Forces and potentials from energy bounds for ¹Σg⁺, ³Σu⁺ and ¹Σu⁺ in He₂H₂⁴⁺ (line, R = 2.5 bohr)

Two electrons move in the continuum around fixed nuclei: H(1), He(1), He(2) and H(2) lie on a line in that order, with spacing R, where R = 2.5. In atomic units Ĥ = h₁ + h₂ + 1/r₁₂, with h = −∇²/2 − 1/r_H(1) − 2/r_He(1) − 2/r_He(2) − 1/r_H(2). Energies omit the nuclear repulsion, 2·2/2.5 + 4/2.5 + 2·2/5 + 1/7.5 ≈ 4.133. The point group is D∞h, of whose rotations about the z axis only multiples of 45° are used to sort the states. In each of the sectors ¹Σg⁺ (totally symmetric), ³Σu⁺ (transforming like z) and ¹Σu⁺, the levels are E₀ ≤ E₁ ≤ …, with each multiplet counted once. What does an enclosure of E₀ prove about the exact state?

Bounds are rounded outwards (lower ones and ρ down, upper ones up), and the factor 2λ + 2c − s is rounded up. Relative widths come from the printed numbers.

Certified lower bounds on the levels of h include −3.486 (1σg), −3.315 (1σu), −1.941 (2σg) and −1.840 (2σu). Their sums bound the levels of Ĥ, as the repulsion is positive. Bazley's projection, 1/r₁₂ ≥ (Q r₁₂ Q)⁻¹ with Q spanned by the pairs of 33 orbitals, restores part of it:

sector | some low configurations without repulsion | Bazley's E₀ ≥ | Bazley's E₁ ≥
¹Σg⁺ | (1σg)² −6.972, (1σu)² −6.630, 1σg 2σg −5.427 | −6.437 | −5.721
³Σu⁺ | 1σg 1σu −6.801, 1σg 2σu −5.326, 1σu 2σg −5.256 | −6.399 | −5.051
¹Σu⁺ | 1σg 1σu −6.801, 1σg 2σu −5.326, 1σu 2σg −5.256 | −5.768 | −5.048

A normalized ψ of K correlated Gaussians has λ = ⟨Ĥ⟩ and r = (Ĥ − λ)ψ. Even with half its kinetic energy, h is certified to stay above −6.7. So with T the electrons' kinetic energy and any s > 0, Ĥ + c ≥ (T + s)/2 for c = 13.4 + s/2. Given ρ ≤ E₁ and μ ≥ ⟨r|(Ĥ + c)⁻¹|r⟩, the weighted Temple inequality bounds λ − E₀ by ε = μ(ρ + c)/(ρ − λ). Where Bazley's bound on E₀ is closer, ε is the distance to that. The part χ of ψ orthogonal to the exact state lies above ρ and has ⟨χ|Ĥ − E₀|χ⟩ ≤ ε, so ‖χ‖² ≤ b = ε/(ρ − λ) and ⟨χ|T|χ⟩ ≤ τ = 2ε + (2λ + 2c − s)b. By hydrogen's inequality ⟨χ|1/r|χ⟩ ≤ ‖χ‖‖∇χ‖, its 1/r₁₂ is at most √(bτ), and its Σ1/r over both electrons twice that. For an operator A ≥ 0, √⟨A⟩ obeys the triangle inequality, so the exact mean lies between the two values (√⟨ψ|A|ψ⟩ ± √⟨χ|A|χ⟩)², once the larger is divided by 1 − b. Each step is rounded outwards, with μ covering the rounding of λ, and each ± has one more unit in its last digit for the rounding of the root before it.

¹Σg⁺ has ρ = −5.721, s = 2 and c = 14.4. Some smaller bases give:

K | λ | μ | ε | b | τ | √(T in ψ) ± √τ | exact T
32 | −6.42856 | 0.000519 | 0.00637 | 0.00901 | 0.139 | 1.957 ± 0.374 | [2.5, 5.5]
64 | −6.428735 | 5.06×10⁻⁵ | 0.000621 | 0.000878 | 0.0135 | 1.957 ± 0.118 | [3.38, 4.31]
128 | −6.4287520 | 3.45×10⁻⁶ | 0.0000424 | 6.00×10⁻⁵ | 0.000922 | 1.9568 ± 0.0305 | [3.71, 3.95]

At K = 256 (41 s), λ = −6.42875317 and μ = 4.38×10⁻⁷. Rounding up, ε = 0.00000538, b = 0.00000538/0.70775317 = 7.61×10⁻⁶, τ = 2·0.00000538 + 13.95·7.61×10⁻⁶ = 0.000117 and √(bτ) = 2.99×10⁻⁵.

A | mean in ψ | its root ± √(bound in χ) | exact mean | relative width
T | 3.82887 | 1.9567 ± 0.0110 | [3.785, 3.872] | 2.3%
1/r₁₂ | 0.432176 | 0.65740 ± 0.00548 | [0.424, 0.440] | 3.7%
Σ1/r_H(1) | 0.598933 | 0.77391 ± 0.00775 | [0.587, 0.611] | 4.0%
Σ1/r_He(1) | 2.372984 | 1.54045 ± 0.00775 | [2.349, 2.397] | 2.0%

³Σu⁺ has ρ = −5.051, s = 5 and c = 15.9. Some smaller bases give:

K | λ | μ | ε | b | τ | √(T in ψ) ± √τ | exact T
16 | −6.3927 | 0.00132 | 0.0063 | 0.00470 | 0.0785 | 2.014 ± 0.282 | [2.9, 5.3]
32 | −6.39341 | 0.000199 | 0.00161 | 0.00120 | 0.0201 | 2.013 ± 0.143 | [3.4, 4.7]
64 | −6.393495 | 1.48×10⁻⁵ | 0.000120 | 8.94×10⁻⁵ | 0.00150 | 2.0132 ± 0.0389 | [3.89, 4.22]

At K = 128 (14 s), λ = −6.3935013 and μ = 1.34×10⁻⁶. Rounding up, ε = 0.0000109, b = 0.0000109/1.3425013 = 8.12×10⁻⁶, τ = 2·0.0000109 + 14.02·8.12×10⁻⁶ = 0.000136 and √(bτ) = 3.33×10⁻⁵.

A | mean in ψ | its root ± √(bound in χ) | exact mean | relative width
T | 4.05305 | 2.0132 ± 0.0118 | [4.005, 4.101] | 2.4%
1/r₁₂ | 0.397393 | 0.63039 ± 0.00579 | [0.390, 0.405] | 3.8%
Σ1/r_H(1) | 0.602922 | 0.77648 ± 0.00818 | [0.590, 0.616] | 4.3%
Σ1/r_He(1) | 2.409526 | 1.55226 ± 0.00818 | [2.384, 2.435] | 2.1%

¹Σu⁺ has ρ = −5.048, s = 5 and c = 15.9. Some smaller bases give:

K | λ | μ | ε | b | τ | √(T in ψ) ± √τ | exact T
32 | −5.6907 | 0.00109 | 0.0185 | 0.0288 | 0.482 | 1.748 ± 0.696 | [1.1, 6.2]
64 | −5.69123 | 0.000112 | 0.00189 | 0.00294 | 0.0492 | 1.748 ± 0.223 | [2.3, 3.9]
128 | −5.691276 | 1.04×10⁻⁵ | 0.000176 | 0.000274 | 0.00458 | 1.7476 ± 0.0678 | [2.82, 3.30]

At K = 256 (44 s), λ = −5.6912796 and μ = 1.28×10⁻⁶. Rounding up, ε = 0.0000216, b = 0.0000216/0.6432796 = 3.36×10⁻⁵, τ = 2·0.0000216 + 15.42·3.36×10⁻⁵ = 0.000562 and √(bτ) = 0.000138.

A | mean in ψ | its root ± √(bound in χ) | exact mean | relative width
T | 3.05420 | 1.7476 ± 0.0239 | [2.97, 3.14] | 5.6%
1/r₁₂ | 0.96087 | 0.9802 ± 0.0119 | [0.937, 0.985] | 5.0%
Σ1/r_H(1) | 0.60438 | 0.7774 ± 0.0168 | [0.578, 0.631] | 8.8%
Σ1/r_He(1) | 2.12440 | 1.4575 ± 0.0168 | [2.075, 2.174] | 4.7%

The total energy E is E₀ ∈ [λ − ε, λ] plus the centres' own [4.1333, 4.1334]. The virial theorem gives the force on a uniform stretch, −R dE/dR = E + ⟨T⟩:

state | E | E + ⟨T⟩ | dE/dR | the frame tends to
¹Σg⁺ | [−2.2955, −2.2953] | [1.4895, 1.5767] | [−0.631, −0.595] | expand
³Σu⁺ | [−2.2603, −2.2601] | [1.7447, 1.8409] | [−0.737, −0.697] | expand
¹Σu⁺ | [−1.5581, −1.5578] | [1.4119, 1.5822] | [−0.633, −0.564] | expand

The exact means are ordered (with overlapping ones in braces) as follows.
T: ¹Σu⁺ < ¹Σg⁺ < ³Σu⁺
1/r₁₂: ³Σu⁺ < ¹Σg⁺ < ¹Σu⁺
Σ1/r_H(1): {¹Σu⁺, ¹Σg⁺, ³Σu⁺}
Σ1/r_He(1): ¹Σu⁺ < {¹Σg⁺, ³Σu⁺}